Flux 0 or π in the attractive Hubbard model on the chain of linked squares

Spin-½ electrons move on an infinite one-dimensional lattice with sites A, B, C and D in each cell. Each cell's bonds, with the far end's cell offset in brackets, are of two types:
  α (in squares): A–B, A–C, B–D, C–D
  β (links): D–A(1)
Coordination numbers are 3 for A and D, and 2 for B and C.

  H = −Σ_bonds t T_ij + Σ_sites U d_i,

with T_ij = Σ_σ (c†_iσ c_jσ + h.c.), n_i = n_i↑ + n_i↓ and d_i = n_i↑ n_i↓. Here t = 1 and U = −1. In a second model t has the opposite sign on C–D, in every cell. Which has the lower ground-state energy per site e, at n = 1/4, 1/2, 3/4, 1 and 5/4 electrons per site?

Bounds are rounded outwards (lower ones down, upper ones up). Gaps come from the printed numbers.

Only the product of signs around a ring matters. The mean diagonal element of the k-th power of the matrix −t_ij sums closed walks of k steps. For k = 2 to 6 it is 2.5, 0, 12.5, 0 and 68.5 in the first model, and 2.5, 0, 8.5, 0 and 32.5 in the second, so rings of four sites tell them apart.

Lower bounds come from Anderson's argument. In a symmetry-averaged state equivalent terms have equal means, so one cell of H − μ Σ n_i has the same mean as any cluster operator h with the same total coefficient for each type of term. That mean is at least the lowest level of h over all particle numbers. The equivalent sites are A ~ D and B ~ C. In the second model the symmetries may change signs of c, so within a type a hopping on a reversed bond counts with a minus sign. The coefficients are optimized on the sites B0 C0 D0 A1, and then on A0 B0 C0 D0 A1 B1 C1, there with T_ij and S_i·S_j allowed on further pairs (S_i the spin at i), in 2 s a point. Sites are named by position, so B1 is site B of cell 1. Upper bounds are from matrix-product states of bond dimension up to 56. The gap between the two is given relative to the energy that the upper bound gains over uncorrelated sites, filled at random so as to minimize just the on-site terms.

For the first model at n = 3/4, with sites numbered from 1 as listed, the coefficients on four sites, at μ = −0.61, round to
  h = −4(T_13 + T_23)/2 − T_34 − 2.02 d_3 + 0.02 d_4 − 2(d_1 + d_2)/2 + 1.27 n_3 − 0.05 n_4 + 1.22(n_1 + n_2)/2.
With 0, 1, 2, … electrons the lowest levels are about 0.00, −2.13, −4.844, −4.847, −4.851, −4.64, −4.68, −1.58, 0.88. The proved minimum gives e ≥ [−4.8507 − 0.61 × 3]/4 ≥ −1.6702. A separate certificate, not shown, has less rounded coefficients, and its own minimum over all particle numbers gives −1.6694.

The table's other lower bounds, including all those on 7 sites, come from separate certificates that are not shown. Unless stated otherwise, what follows uses the better lower bound in each row.
n | model | lower bound, 4 sites | lower bound, 7 sites | upper bound | uncorrelated sites | gap
1/4 | first | −0.6775 | −0.6638 | −0.6331 | −0.1250 | 6.0%
1/4 | second | −0.6775 | −0.5424 | −0.5409 | −0.1250 | 0.36%
1/2 | first | −1.3547 | −1.1920 | −1.1534 | −0.2500 | 4.3%
1/2 | second | −1.3547 | −1.0818 | −1.0809 | −0.2500 | 0.11%
3/4 | first | −1.6694 | −1.4534 | −1.3952 | −0.3750 | 5.7%
3/4 | second | −1.6694 | −1.4475 | −1.4241 | −0.3750 | 2.2%
1 | first | −1.7975 | −1.5788 | −1.5223 | −0.5000 | 5.5%
1 | second | −1.7975 | −1.7688 | −1.7651 | −0.5000 | 0.29%
5/4 | first | −1.9194 | −1.7034 | −1.6452 | −0.6250 | 5.7%
5/4 | second | −1.9194 | −1.6975 | −1.6741 | −0.6250 | 2.2%

The second energy minus the first lies, at
  n = 1/4: between −0.5424 + 0.6331 = 0.0907 and −0.5409 + 0.6638 = 0.1229, so the first model is lower.
  n = 1/2: between −1.0818 + 1.1534 = 0.0716 and −1.0809 + 1.1920 = 0.1111, so the first model is lower.
  n = 3/4: between −1.4475 + 1.3952 = −0.0523 and −1.4241 + 1.4534 = 0.0293, so these bounds do not decide. The trial energies differ by −0.0289.
  n = 1: between −1.7688 + 1.5223 = −0.2465 and −1.7651 + 1.5788 = −0.1863, so the second model is lower.
  n = 5/4: between −1.6975 + 1.6452 = −0.0523 and −1.6741 + 1.7034 = 0.0293, so these bounds do not decide. The trial energies differ by −0.0289.
The 4-site bound has no ring in it, so it cannot tell the models apart. By continuity the two energies cross between n = 1/2 and 1.